A one-dimensional mixture of two Bose gases and one Fermi gas with contact repulsion

Spinless particles fill an infinite line, with ħ = 1, total density 1 and pair potentials λc δ(x − x′). We bound the ground-state energy per particle, E, at λ = 0.02, 0.2, 1 and 10.

Species | Density | Mass | c with A | c with B | c with C
A (boson) | 0.5 | 1 | 4 | 2 | 4
B (boson) | 0.3 | 1 | 2 | 5 | 2
C (fermion) | 0.2 | 1 | 4 | 2 | –

Bounds on E and e(γ) are rounded outwards (lower ones down, upper ones up). Gaps come from the printed numbers.

A Lieb–Liniger gas of density n, inverse mass μ and coupling g has the energy density μn³e(γ)/2, with γ = g/(μn). Here e rises from γ at weak coupling to π²/3, and is enclosed from its integral equation, at the unrounded γ. The lowest state of any symmetry is bosonic, so this is a lower bound for any set of species that share μ and g. Split H into such pieces, where the μ's of those that hold a species add to at most its 1/mass, and the g's of those that hold a pair to at most its λc. The pieces' energies add to a lower bound. Like fermions never meet, so their coupling counts as ∞.

λ | Piece | n | μ | g | γ | e(γ) ≥ | Energy
0.02 | ABC | 1 | 0.14 | 0.04 | 0.286 | 0.2261 | 0.01583
0.02 | AC | 0.7 | 0.097 | 0.04 | 0.589 | 0.4194 | 0.00698
0.02 | B | 0.3 | 0.86 | 0.06 | 0.233 | 0.1884 | 0.00219
0.02 | C | 0.2 | 0.763 | ∞ | ∞ | 3.289 | 0.01004
So E ≥ 0.0350.
0.2 | ABC | 1 | 0.55 | 0.4 | 0.727 | 0.4978 | 0.1369
0.2 | AC | 0.7 | 0.448 | 0.4 | 1.28 | 0.7671 | 0.0589
0.2 | B | 0.3 | 0.45 | 0.6 | 4.44 | 1.671 | 0.0102
0.2 | C | 0.2 | 0.002 | ∞ | ∞ | 3.289 | 0.00003
So E ≥ 0.206.
1 | ABC | 1 | 0.67 | 2 | 2.99 | 1.348 | 0.4516
1 | AC | 0.7 | 0.33 | 2 | 8.66 | 2.206 | 0.1248
1 | B | 0.3 | 0.33 | 3 | 30.3 | 2.896 | 0.0129
So E ≥ 0.589.
10 | ABC | 1 | 1 | 20 | 20.0 | 2.724 | 1.3620
So E ≥ 1.362. Unused coupling: AA 20, AC 20, BB 30.

From above, a group of species shares one Lieb–Liniger wavefunction, with μ averaged over its particles and g over its pairs. Groups that overlap are independent, and add the mean field λc n n′ for each two of their species. Separate domains divide the line; n is then the density inside one, and its energy is weighted by its share.

λ | Group | Domain (share) | n | μ | g | γ | e(γ) ≤ | Energy
0.02 | A | 1 (1) | 0.5 | 1 | 0.08 | 0.160 | 0.1345 | 0.00841
0.02 | B | 1 (1) | 0.3 | 1 | 0.1 | 0.333 | 0.2589 | 0.00350
0.02 | C | 1 (1) | 0.2 | 1 | ∞ | ∞ | 3.290 | 0.01316
Mean field adds 0.01640, so E ≤ 0.0415.
0.2 | A | 1 (1) | 0.5 | 1 | 0.8 | 1.60 | 0.9024 | 0.0564
0.2 | B | 1 (1) | 0.3 | 1 | 1 | 3.33 | 1.436 | 0.0194
0.2 | C | 1 (1) | 0.2 | 1 | ∞ | ∞ | 3.290 | 0.0132
Mean field adds 0.1640, so E ≤ 0.253.
1 | A | 1 (0.51) | 50/51 | 1 | 4 | 4.08 | 1.601 | 0.3847
1 | B | 2 (0.49) | 30/49 | 1 | 5 | 8.17 | 2.163 | 0.1216
1 | C | 2 (0.49) | 20/49 | 1 | ∞ | ∞ | 3.290 | 0.0548
Mean field adds 0.2449, so E ≤ 0.806.
10 | AB | 1 (0.79) | 80/79 | 1 | 1025/32 | 31.6 | 2.912 | 1.1945
10 | C | 2 (0.21) | 20/21 | 1 | ∞ | ∞ | 3.290 | 0.2984
So E ≤ 1.493.

Method | λ = 0.02 | λ = 0.2 | λ = 1 | λ = 10
E ≥, pieces of one species (0.03 s per λ) | 0.0250 | 0.088 | 0.182 | 0.252
E ≥, pieces of up to two species (0.05 s) | 0.0331 | 0.172 | 0.454 | 0.756
E ≥, pieces of up to three species (0.07 s) | 0.0350 | 0.206 | 0.589 | 1.362
E ≤, all independent | 0.0415 | 0.253 | 1.003 | 8.453
E ≤, one group | 1.6450 | 1.645 | 1.645 | 1.645
E ≤, all apart | 0.0997 | 0.403 | 0.937 | 1.531
E ≤, best grouping | 0.0415 | 0.253 | 0.806 | 1.493
best gap/upper bound | 16% | 19% | 27% | 8.8%